Bound states of a waveguide junction with three leads

· · · ← A ·
· · · · B C
← D · E F G
· H I J K ·
· L M · ↓ ·

A to M are unit squares. Each arrow continues its row or column to infinity. With hard walls, bound the eigenvalues λₙ of −∇² below the continuum.

Bounds are rounded outwards (lower ones down, upper ones up). Gaps and binding energies come from the printed numbers.

The leads are 1 wide, so the continuum's edge is π² = 9.869604. Cutting off the leads and separating these pieces, with Neumann conditions on all sides that aren't entirely wall, can only lower any level that lies below the edge:

piece | size | hard on | levels/π²
A, D | 1×1 | right, top | (1/2)² + (1/2)² = 1/2; too high: (1/2)² + (3/2)² = 5/2
BC | 2×1 | left, right | (1/2)² + 0 = 1/4; too high: 1 + 0 = 1
EFG | 3×1 | left, right | (1/3)² + 0 = 1/9; (2/3)² + 0 = 4/9; too high: 1 + 0 = 1
HIJK | 4×1 | left, right | (1/4)² + 0 = 1/16; (1/2)² + 0 = 1/4; (3/4)² + 0 = 9/16; too high: 1 + 0 = 1
LM | 2×1 | left, right, bottom | (1/2)² + (1/2)² = 1/2; too high: 1 + (1/2)² = 5/4

With nine values below 1, at most nine levels lie there. Hard walls around EFJK (2×2, with 1/2) and HILM (2×2, with 1/2) prove at least two.

Cut each lead off. A hard wall at the cut raises the levels. A Robin wall with the coefficient κ = √(t − ε), where t is that lead's threshold, can only lower any level that lies below the energy ε. With ε at the edge, finite elements (Lehmann–Goerisch from below, Ritz from above) bracket the count:

lead kept, in widths | Robin levels ≥ | hard levels ≤ | count | time
0 | 3.396, 4.418, 5.089, 8.048, 8.148, 9.247, 9.500, 11.35 | 3.573, 4.465, 5.436, 9.208, 10.27 | 4 to 7 | 0.4 s
1/2 | 3.492, 4.444, 5.262, 8.604, 8.761, 9.465, 9.585, 11.24 | 3.505, 4.448, 5.296, 8.977, 9.422, 9.854, 10.39 | 6 to 7 | 0.4 s
3/2 | 3.498, 4.445, 5.278, 8.758, 8.966, 9.543, 9.650, 10.67 | 3.499, 4.447, 5.280, 8.807, 9.061, 9.637, 9.871 | 6 to 7 | 0.5 s

Putting ε at each level gives the lower bounds below, and trial tails that decay at the rate κ give the upper ones. Binding is the edge minus the upper bound.

n | κ | lower | upper | binding/edge | gap/binding
1 | 2.523 | 3.49853 | 3.49859 | 64.6% | 0.00094%
2 | 2.328 | 4.44599 | 4.44605 | 55.0% | 0.0011%
3 | 2.142 | 5.27890 | 5.27893 | 46.5% | 0.00065%
4 | 1.042 | 8.78232 | 8.78248 | 11.0% | 0.015%
5 | 0.9268 | 9.01009 | 9.01026 | 8.71% | 0.020%
6 | 0.5364 | 9.58157 | 9.58177 | 2.92% | 0.069%
7 | 0.3951 | 9.71317 | 9.71339 | 1.58% | 0.14%

So exactly seven levels lie below the edge, and the hard walls miss one. The maps give the trial probabilities in percent (uncertified), with the sign of ψ, or ± where both signs matter.

n = 1, with under 1% in the leads:
 ·  ·  · <1  ·
 ·  ·  · 11  7
<1  · 11 37  9
<1  1 11 13  ·
<1 <1  ·  ·  ·

n = 2, with under 1% in the leads:
  ·   ·   ·  <1   ·
  ·   ·   ·  −1  −1
 +1   ·  <1  −1  −1
+26 +28  +2  <1   ·
+19 +20   ·   ·   ·

n = 3, with 1% in the leads:
  ·   ·   ·  −1   ·
  ·   ·   · −17 −15
 <1   · +10 ±10 −10
 −2  ±1 +17 +14   ·
 −1  −1   ·   ·   ·

n = 4, with 12% in the leads:
  ·   ·   · +22   ·
  ·   ·   · +15  +2
 −8   ·  ±1 −11  −3
 −6  +6 +11  ±1   ·
 −1  +1   ·   ·   ·

n = 5, with 22% in the leads:
  ·   ·   · +10   ·
  ·   ·   ·  +5  <1
+32   ·  <1  −1  −2
+16  ±2  <1  +1   ·
 −2  −7   ·   ·   ·

n = 6, with 18% in the leads:
  ·   ·   ·  −8   ·
  ·   ·   ·  ±2  +5
 +3   ·  +3  −6  +3
 ±2 +13 +18  −8   ·
 −9  ±2   ·   ·   ·

n = 7, with 42% in the leads:
  ·   ·   ·  −1   ·
  ·   ·   ·  ±1  +6
 <1   · −10 −11  +3
 <1  <1  ±3 +23   ·
 <1  <1   ·   ·   ·